An electron in a tetragonal nanocrystal with 24 facets

In nm, the crystal is cut out by x + y + z ≤ 7, 2x + z ≤ 8 and x + y + 2z ≤ 9, with their images under all sign changes and the exchange of x and y. Bound the lowest eigenvalue λ of the continuum −∇² with hard walls, and the confinement energy 38.1λ/m meV for an effective mass of m = 0.25 electron masses.

Bounds are rounded outwards (lower ones down, upper ones up). Gaps, percentages and energies in meV come from the printed bounds.

facet | copies | corners | area | distance from (0, 0, 0) | copies×area/distance
x + y + z = 7 | 8 | (4, 3, 0), (3, 4, 0), (2, 3, 2), (3, 2, 2) | 2√3 | 7√3/3 | 48/7
2x + z = 8 | 8 | (4, −3, 0), (4, 3, 0), (3, 2, 2), (7/3, 0, 10/3), (3, −2, 2) | 19√5/3 | 8√5/5 | 95/3
x + y + 2z = 9 | 8 | (0, 0, 9/2), (7/3, 0, 10/3), (3, 2, 2), (2, 3, 2), (0, 7/3, 10/3) | 43√6/12 | 3√6/2 | 172/9

The volume is 112/3 + 1216/9 + 86 = 2326/9, and a ball of that volume has a lower level (Faber–Krahn), so λ ≥ 0.6320. A trial state that is constant on scaled copies of the surface gives λ ≤ π²Σ(area/distance)/(3×volume) ≈ π²×57.635/(3×258.44), at most 0.7337.

The section at height z or −z has the area S = 62 − 16z + z² for 0 ≤ z ≤ 2, 62 − 12z − z² for 2 ≤ z ≤ 10/3 and 162 − 72z + 8z² for 10/3 ≤ z ≤ 9/2. By Faber–Krahn in the plane it costs at least V = (2.4048255…)²π/S, so the lowest level of −f″ + Vf is a lower bound. With each slab's least V, integrate −f″ + Vf = 0.564f downwards from f(9/2) = 0:

down to z | largest S | V ≥ | −f′/f
4.25 | 0.5000 | 36.3 | 6.61
4 | 2.000 | 9.08 | 3.50
3.75 | 4.500 | 4.03 | 2.37
3.5 | 8.000 | 2.27 | 1.77
3.25 | 12.44 | 1.46 | 1.39
3 | 17.00 | 1.06 | 1.12
2.75 | 21.44 | 0.847 | 0.934
2.5 | 25.75 | 0.705 | 0.786
2.25 | 29.94 | 0.606 | 0.666
2 | 34.00 | 0.534 | 0.564
1.75 | 37.06 | 0.490 | 0.478
1.5 | 40.25 | 0.451 | 0.402
1.25 | 43.56 | 0.417 | 0.331
1 | 47.00 | 0.386 | 0.265
0.75 | 50.56 | 0.359 | 0.200
0.5 | 54.25 | 0.334 | 0.135
0.25 | 58.06 | 0.312 | 0.070
0 | 62.00 | 0.293 | 0.0015

With no node and f still growing at the middle, λ ≥ 0.564. Among states even under x → −x, y → −y and z → −z, Liu's Crouzeix–Raviart bound (9358 faces) puts the first two levels above 0.629 and 1.83. Given the second, Lehmann–Goerisch turns each Ritz upper bound into a lower one, here with polynomials on 70 tetrahedra:

degree | functions | lower | upper | gap/upper | time
2 | 100 | 0.656 | 0.669 | 1.9% | 20 ms
3 | 328 | 0.66045 | 0.66118 | 0.11% | 40 ms
4 | 768 | 0.66069 | 0.66085 | 0.024% | 0.1 s
6 | 2564 | 0.660753 | 0.660778 | 0.0038% | 0.5 s

With 0.660753 ≤ λ ≤ 0.660778, the energy is 100.698 to 100.703 meV, of which Faber–Krahn proves 96% and the slices 85%. The lowest level that is odd under x → −x lies in [1.32381, 1.32430], by the same method, so it is 101.04 to 101.13 meV higher. The lowest level that is odd under z → −z lies in [1.38009, 1.38064], by the same method, so it is 109.62 to 109.72 meV higher.